⁴⁶Sc in the d3/2–f7/2 shell model with a Gaussian force, spin 2

⁴⁶Sc is modelled as five protons and nine neutrons outside an inert ³²S core, in the finite basis of the orbits 0d3/2 and 0f7/2 at ε = 0 and 2.9 MeV. They interact only through the force v exp(−r₁₂²/b²), for oscillator orbitals of length b, with v = −30, −30, 6 and 6 MeV in triplet-even, singlet-even, triplet-odd and singlet-odd states. Bound E, the lowest of the 1,297 levels with spin I = 2 and either parity.

Bounds are rounded outwards (lower ones down, upper ones up). Gaps come from the printed numbers, and each set of other percentages is rounded to sum to 100%, counting any unlisted rest.

Diagonal elements of the interaction V, in MeV:
d3/2–d3/2, J = 0…3: −1.40, −1.21, −0.35, −1.93
d3/2–f7/2, J = 2…5: −2.39, −1.29, −0.73, −1.81 (T = 0) and 0.34, −0.12, 0.11, −1.45 (T = 1)
f7/2–f7/2, J = 0…7: −1.79, −0.94, −0.65, −0.77, −0.28, −0.79, −0.14, −1.94
Between J = 0 pairs in d3/2, f7/2, V ≈ [−1.40, −1.71; −1.71, −1.79].

Average over all determinants of protons (d3/2)⁴ (f7/2)¹, neutrons (d3/2)⁴ (f7/2)⁵. Pair counts times means of the unrounded V, isospin 0 then 1, are 10·(−1.7175) + 18·(−0.5284) for d3/2–d3/2, 12·(−1.4869) + 36·(−0.4405) for d3/2–f7/2 and 2.8125·(−1.2783) + 12.1875·(−0.3351) for f7/2–f7/2. With Σε = 17.4, this centroid, taken without regard to spin, is −50.67.

H is the sum over 91 pairs of V + (ε₁ + ε₂)/13, whose lowest eigenvalues, with their (J, T), are at least −3.085 (0⁺, 1), −2.169 (2⁻, 0), −2.051 (3⁺, 0), −1.997 (1⁺, 0) and −1.592 (5⁻, 0). So E ≥ 91·(−3.085) ≥ −280.74. By Yang's bound one pair state holds at most 14·12/(2·24) = 7/2 pairs, so filling the multiplets gives E ≥ (21/2)·(−3.085) + (35/2)·(−2.169) + (49/2)·(−2.051) + (21/2)·(−1.997) + 28·(−1.592) ≥ −186.15.

Minimizing ⟨H⟩ over two-body density matrices that obey necessary conditions gives a lower bound. Coupled to good angular momentum, the matrix has 24 entries, with ⟨I²⟩ = 6 (which fixes the spin only on average) and ⟨T²⟩ ≥ 6. D, Q and G require ⟨O†O⟩ ≥ 0 for O = aa, a†a† and a†a, and T1 and T2 require ⟨O†O + OO†⟩ ≥ 0 for a†a†a† and a†a†a, in blocks labelled by the rank, parity and isospin of O. Where a row's optimum clearly violates a block not yet imposed, one is named. The last row gives up isospin averaging, to fix exactly Z = 5 valence protons.
conditions | blocks, largest size | E ≥ | gap | violated eigenvalue | time
D | 16, 2 | −216.72 | 7027% | G(1⁺, 0): −9.3 | 10 ms
DQ | 32, 2 | −120.41 | 2893% | G(1⁺, 0): −2.4 | 20 ms
DG | 40, 2 | −59.40 | 275% | Q(0⁺, 1): −0.082 | 30 ms
DQG | 56, 2 | −58.99 | 257% | T2(9/2⁻, 1/2): −0.18 | 30 ms
+T1 | 89, 7 | −58.56 | 239% | T2(9/2⁻, 1/2): −0.12 | 70 ms
+T2 | 128, 20 | −56.32 | 142% | – | 0.2 s
+sharp Z | 142, 40 | −55.24 | 96% | – | 0.7 s
From above, diagonalization in the better parity sector (6,632 states, 2 s) gives −53.00. So −55.24 ≤ E ≤ −53.00 MeV, with the lower bound from the +sharp Z row, whose own certificate isn't printed. Gaps to that upper bound are shares of 2.33 MeV, the trial state's gain below the centroid.

In the trial state, the DQG certificate's squares make up its gap of 5.99 MeV (G 86%, D 12%, Q 2%). Of its 24 G blocks, these matter most. Listed, from unrounded values, are the lowest eigenvalue at the DQ optimum, the MeV lost if the block is dropped, its squares' value in the trial state, and the main transitions in its leading square.
block | eigenvalue | loss | value | transitions
(2⁻, 1) | −0.47 | 2.3 | 1.03 | 91% f7/2→d3/2, 9% d3/2→f7/2
(3⁺, 0) | −2.25 | 1.9 | 0.58 | 97% f7/2→f7/2
(1⁺, 1) | −1.34 | 1.6 | 1.94 | 52% f7/2→f7/2, 48% d3/2→d3/2
(5⁺, 0) | −1.23 | 1.3 | 0.49 | 100% f7/2→f7/2
(2⁻, 0) | −2.25 | 1.3 | 0.28 | 87% f7/2→d3/2, 13% d3/2→f7/2
(5⁻, 0) | −1.69 | 0.34 | 0.31 | 83% f7/2→d3/2, 17% d3/2→f7/2
(1⁺, 0) | −2.38 | 0.28 | 0.04 | 96% d3/2→d3/2
(7⁺, 0) | −1.25 | 0.26 | 0.25 | 100% f7/2→f7/2

The orbits' occupations (uncertified), and the number of pairs in the fullest J = 0 isotriplet:
optimum | d3/2 | f7/2 | pairs
DQ | 4.62 | 9.38 | 24.50
DQG | 7.20 | 6.80 | 3.70
+T1 | 7.32 | 6.68 | 3.53
+T2 | 7.52 | 6.48 | 3.17
diagonalization | 7.79 | 6.21 | 2.98

The lowest level of each of these spins, with the same H, has these two lower bounds and upper bound:
I | DQG | +T2, proton number fixed exactly | E ≤
0 | −59.05 | −55.27 | −50.57
1 | −59.03 | −55.28 | −51.89
2 | −58.99 | −55.24 | −53.00
3 | −58.93 | −55.16 | −52.93
4 | −58.85 | −55.05 | −53.30
5 | −58.75 | −54.87 | −53.05
6 | −58.61 | −54.62 | −53.50
These figures can't order I = 0, 1, 2, 3, 4 or 5 against I = 6.